Order of two Bloch levels at Γ in a base-centred orthorhombic lattice with space group Cmcm

A particle in the infinite continuum has H = −∇² + V, with

V = −C₁ + 0.5 C₂
C₁ = cos x sin y sin z
C₂ = cos x cos y cos 2z

The coordinates are the phases bᵢ·r of the conventional cell's reciprocal basis, so ∇² = ∂x² + 1.5∂y² + 0.5∂z², with energies in units of ħ²b₁²/2m. Reciprocal vectors G = (h, j, l) have integer entries with h + j even, and |G|² = h² + 1.5j² + 0.5l².

At Bloch vector k = (0, 0, 0), sector A is even under (x, y, z) → (−x, y, z) and (−x, y, −z + π), and odd under (x, −y, z + π). Sector B is even under (−x, y, z) and (x, −y, −z), and odd under (x, −y, z + π). Bound their lowest levels, E_A and E_B, and Δ = E_B − E_A.

Bounds and percentage ranges are rounded outwards (lower limits down, upper ones up). Percentages, and bounds on Δ for this V, come from the printed numbers.

Term by term V ≥ −(1×1 + 0.5×1) = −1.5, and subdividing the cell proves V ≥ v = −1.12.

Sector A has symmetrized waves of kinetic energy 0.5, 2.5, 3, …, of which ten are needed.

function | kinetic energy t | mean square
f₁ = sin z | 0.5 | 1/2
f₂ = cos x sin y | 2.5 | 1/4
f₃ = cos x cos y sin z | 3 | 1/8
f₄ = cos 2x sin z | 4.5 | 1/4
f₅ = cos x sin y cos 2z | 4.5 | 1/8
f₆ = cos 2y sin z | 6.5 | 1/4
f₇ = cos x cos y sin 3z | 7 | 1/8
f₈ = sin 2y cos 2z | 8 | 1/4
f₉ = cos 2x cos 2y sin z | 10.5 | 1/8
f₁₀ = cos 2x sin 2y cos 2z | 12 | 1/8

C₁f₁ = (1/2) f₂ − (1/2) f₅
C₂f₁ = −(1/2) f₃ + (1/2) f₇
Vf₁ = −0.5 f₂ − 0.25 f₃ + 0.5 f₅ + 0.25 f₇
C₁f₂ = (1/4) f₁ + (1/4) f₄ − (1/4) f₆ − (1/4) f₉
C₂f₂ = (1/4) f₈ + (1/4) f₁₀
Vf₂ = −0.25 f₁ − 0.25 f₄ + 0.25 f₆ + 0.125 f₈ + 0.25 f₉ + 0.125 f₁₀

So f₁ has energy θ = 0.5, and squared couplings (after normalization) w₂ = 0.5²/2 = 0.125, w₃ = 0.25²/4 = 0.015625, w₅ = 0.5²/4 = 0.0625 and w₇ = 0.25²/4 = 0.015625. Orthogonal to f₁ and f₂, H ≥ t + v ≥ 3 − 1.12 = 1.88. So E = 0.404 is a lower bound if the Schur complement of H − E on f₁ and f₂ is nonnegative. Each other function lowers that by at most the product of its couplings over t + v − E, which leaves 1/2 × [[a, b], [b, c]], with
a = 0.096 − 0.015625/1.476 − 0.0625/2.976 − 0.015625/5.476 ≥ 0.0615
c = 1.048 − 0.03125/2.976 − 0.03125/4.976 − 0.0078125/6.476 − 0.015625/8.976 − (1/256)/10.476 ≥ 1.0278
b = −0.25
As a > 0 and ac ≥ b², E_A ≥ 0.404. From above, f₁ + u f₂ has energy (0.5 − 0.5 u + 1.25 u²)/(1 + 0.5 u²), and u = 0.24 gives E_A ≤ 0.440.

Sector B starts at t = 0.5, 3, 4.5, …, of which 13 are needed.

function | t | mean square
g₁ = cos z | 0.5 | 1/2
g₂ = cos x cos y cos z | 3 | 1/8
g₃ = cos 2x cos z | 4.5 | 1/4
g₄ = cos x sin y sin 2z | 4.5 | 1/8
g₅ = cos 3z | 4.5 | 1/2
g₆ = cos 2y cos z | 6.5 | 1/4
g₇ = cos x cos y cos 3z | 7 | 1/8
g₈ = cos 2x cos 3z | 8.5 | 1/4
g₉ = cos 2x cos 2y cos z | 10.5 | 1/8
g₁₀ = cos 2y cos 3z | 10.5 | 1/4
g₁₁ = sin 2y sin 4z | 14 | 1/4
g₁₂ = cos 2x cos 2y cos 3z | 14.5 | 1/8
g₁₃ = cos 2x sin 2y sin 4z | 18 | 1/8

C₁g₁ = (1/2) g₄
C₂g₁ = (1/2) g₂ + (1/2) g₇
Vg₁ = 0.25 g₂ − 0.5 g₄ + 0.25 g₇
C₁g₄ = (1/8) g₁ + (1/8) g₃ − (1/8) g₅ − (1/8) g₆ − (1/8) g₈ − (1/8) g₉ + (1/8) g₁₀ + (1/8) g₁₂
C₂g₄ = (1/8) g₁₁ + (1/8) g₁₃
Vg₄ = −0.125 g₁ − 0.125 g₃ + 0.125 g₅ + 0.125 g₆ + 0.125 g₈ + 0.125 g₉ − 0.125 g₁₀ + 0.0625 g₁₁ − 0.125 g₁₂ + 0.0625 g₁₃

Here θ = 0.5, and w₂ = 0.25²/4 = 0.015625, w₄ = 0.5²/4 = 0.0625 and w₇ = 0.25²/4 = 0.015625. Keeping g₁ and g₄, with E = 0.4703 below 3 − 1.12:
a = 0.0297 − 0.015625/1.4097 − 0.015625/5.4097 ≥ 0.01572
c = 1.007425 − 0.0234375/2.9097 − 0.0078125/4.9097 − 0.0078125/6.9097 − (3/256)/8.9097 − (1/512)/12.4097 − (1/256)/12.9097 − (1/1024)/16.4097 ≥ 0.99481
b = −0.125
As a > 0 and ac ≥ b², E_B ≥ 0.4703. From above, g₁ + u g₄ has energy (0.5 − 0.25 u + 1.125 u²)/(1 + 0.25 u²), and u = 0.12 gives E_B ≤ 0.4845.

So far 0.0303 ≤ Δ ≤ 0.0805, which already puts A lower. Now let P project on a sector's n functions of least kinetic energy, listed above or not. Ritz's upper bound ignores the rest. Schur's lower bound keeps the couplings to them, but lowers V to −1.12 among them. Aronszajn's lowers W = V + 1.12 ≥ 0 to WP(PWP)⁻¹PW, and also bounds the second level, which Temple's inequality needs.

sector | n | Ritz (upper) | Schur | Aronszajn | Temple | (upper − best lower)/splitting | time
A | 1 | 0.50 | 0.34 | 0.36 | 0.29 | 229% | 3 ms
A | 3 | 0.434 | 0.408 | 0.409 | 0.393 | 41% | 3 ms
A | 7 | 0.4177 | 0.4139 | 0.4139 | 0.4076 | 6.2% | 4 ms
A | 16 | 0.414594 | 0.414526 | 0.414527 | 0.414241 | 0.11% | 5 ms
A | 36 | 0.41453272 | 0.41453259 | 0.41453259 | 0.41453143 | 0.00021% | 7 ms
B | 1 | 0.500 | 0.464 | 0.465 | 0.433 | 57% | 4 ms
B | 5 | 0.4782 | 0.4752 | 0.4752 | 0.4716 | 4.9% | 4 ms
B | 12 | 0.475752 | 0.475730 | 0.475730 | 0.475644 | 0.036% | 4 ms
B | 27 | 0.47573249 | 0.47573240 | 0.47573240 | 0.47573177 | 0.00015% | 6 ms

Hence 0.06119968 ≤ Δ ≤ 0.06119990, and A is lower. Among all the levels at this k (uncertified), E_A is band 2 and E_B is band 3.

First-order perturbation theory gives Δ = 0, missing the splitting. Second order gives 0.5 − 0.125/2 − 0.015625/2.5 − 0.0625/4 − 0.015625/6.5 ≈ 0.41322115 for A, which is provably too low, by about 2.1% of |Δ|. For B it gives 0.5 − 0.015625/2.5 − 0.0625/4 − 0.015625/6.5 ≈ 0.47572115, which is provably too low, by 0.018% to 0.019% of |Δ|.

By Hellmann–Feynman, ⟨C⟩ is a level's slope in that term's amplitude. Every term has mean 0 in f₁ and g₁. The means in the converged states are uncertified, and the last column is proved.

term | mean in state A | in state B | Δ without the term
C₁ | 0.15 | 0.03 | [−0.000001, 0.000001]
C₂ | −0.03 | −0.03 | [0.0612, 0.0613]